Temple and Schur bounds for Ni₃Mn as a butterfly

Sites 1, 2, 4 are Ni²⁺ (s = 1); site 3 is Mn²⁺ (s = 5/2). H = Σ J Sᵢ·Sⱼ over 5 bonds (model values, cm⁻¹):
J = 22 on 1–4
J = 20 on 1–2, 2–4
J = 12 on 1–3
J = 10 on 2–3
Bound E(S), the lowest energy of total spin S, and find the ground state's spin.

Bounds are rounded outwards (lower ones down, upper ones up), and the squared elements w and the terms of Schur's sum are rounded up. Errors and differences come from the printed numbers.

With S(…) summing spins, H is H₀ = 20 S₁·S₂ + 12 S(1,2)·S(3,4) plus V = 10 S₁·S₄ − 2 S₂·S₃ + 8 S₂·S₄. If S(1,2) and S(3,4) have spins a and b, H₀ has Kambe's levels ε = 4 a(a+1) − 6 b(b+1) + 6 S(S+1) − 40. Piece by piece,
  8 S₄·S(1,2) ≥ −8×1×(2 + 1) = −24
  2 S₁·S₄ ≥ −2×1×(1 + 1) = −4
  −2 S₂·S₃ ≥ −2×1×(5/2) = −5
Pairs in several pieces get their full J: 8 + 2 = 10 on 1–4. So V ≥ −24 − 4 − 5 = −33.

By Weyl, a sector's nth level is at least its nth ε − 33; ρ is this bound for n = 2. Its first Kambe state has ⟨H⟩ = η ≥ E, where each bond of V adds J × projection factors × the dot product of the groups it joins. V's squared elements w to other states follow from 6j symbols, and only nonzero ones are listed. Temple gives E ≥ η − Σw/(ρ − η) if η < ρ. The Schur complement gives E ≥ L if L < ρ and Σ w/(ε − 33 − L) ≤ η − L.

S = 3/2, 6 multiplets: (a, b) = (2, 7/2) at ε = −88, (1, 5/2) at −62, (2, 5/2) at −46, (0, 3/2) at −40, …
  η = −88 + 10×(1/2)×(2/7)×(−9) − 2×(1/2)×(5/7)×(−9) + 8×(1/2)×(2/7)×(−9) = −733/7, between −104.715 and −104.714, and ρ = −95.
  To (2, 5/2) at −46: w = (10 + 2 + 8)²×10/49 < 81.64
  Temple: E ≥ −104.715 − 81.64/9.714 ≥ −113.12.
  Schur: L = −107.58 works, as 81.64/28.58 ≤ 2.857 ≤ 2.865.

S = 5/2, 7 multiplets: (a, b) = (1, 7/2) at ε = −74, (2, 7/2) at −58, (0, 5/2) at −40, (1, 5/2) at −32, …
  η = −74 + 10×(1/2)×(2/7)×(−9/2) − 2×(1/2)×(5/7)×(−9/2) + 8×(1/2)×(2/7)×(−9/2) = −1153/14, between −82.358 and −82.357, and ρ = −91.
  To (2, 7/2) at −58: w = (2×10 + 5×2 − 2×8)²×45/784 = 11.25
  To (1, 5/2) at −32: w = (10 + 2 + 8)²×25/147 < 68.03
  Temple fails, as η ≥ ρ.
  Schur: L = −92.48 works, as 11.25/1.48 + 68.03/27.48 ≤ 7.602 + 2.476 = 10.078 ≤ 10.122.

S = 1/2, 3 multiplets: (a, b) = (2, 5/2) at ε = −64, (1, 3/2) at −50, (2, 3/2) at −34.
  η = −64 + 10×(1/2)×(4/35)×(−7) − 2×(1/2)×(31/35)×(−7) + 8×(1/2)×(4/35)×(−7) = −65, and ρ = −83.
  To (2, 3/2) at −34: w = (10 + 2 + 8)²×7/50 = 56
  Temple fails, as η ≥ ρ.
  Schur: L = −83.01 works, as 56/16.01 ≤ 3.498 ≤ 18.01. Only L < ρ stops L from rising, although V doesn't couple the first state to the second.

Diagonalization certifies −106.138 ≤ E(3/2) ≤ −106.137. Errors from that upper end, relative to η − E ≈ −104.714 + 106.137 = 1.423, with Schur and Ritz keeping the lowest Kambe states exactly:
  Weyl: ≥ −121 (1044%)
  Temple: ≥ −113.12 (491%)
  1 state: ≥ −107.58 (101%), ≤ −104.714 (100%)
  2 states: ≥ −107.59 (102%), ≤ −104.714 (100%)
  3 states: ≥ −106.177 (2.8%), ≤ −106.093 (3.1%)
  5 states: ≥ −106.177 (2.8%), ≤ −106.093 (3.1%)
Schur's bound holds at every size, but need not rise with it.
Second-order perturbation theory, −104.714 − 81.64/42 ≈ −106.66, is too low by 37% of η − E.

For other spins Weyl gives E(7/2) ≥ −73 from (0, 7/2), E(9/2) ≥ −11 from (1, 7/2), E(11/2) ≥ 71 from (2, 7/2). So S = 3/2 is lowest, by between −92.48 + 106.137 = 13.657 and −82.357 + 106.138 = 23.781 cm⁻¹.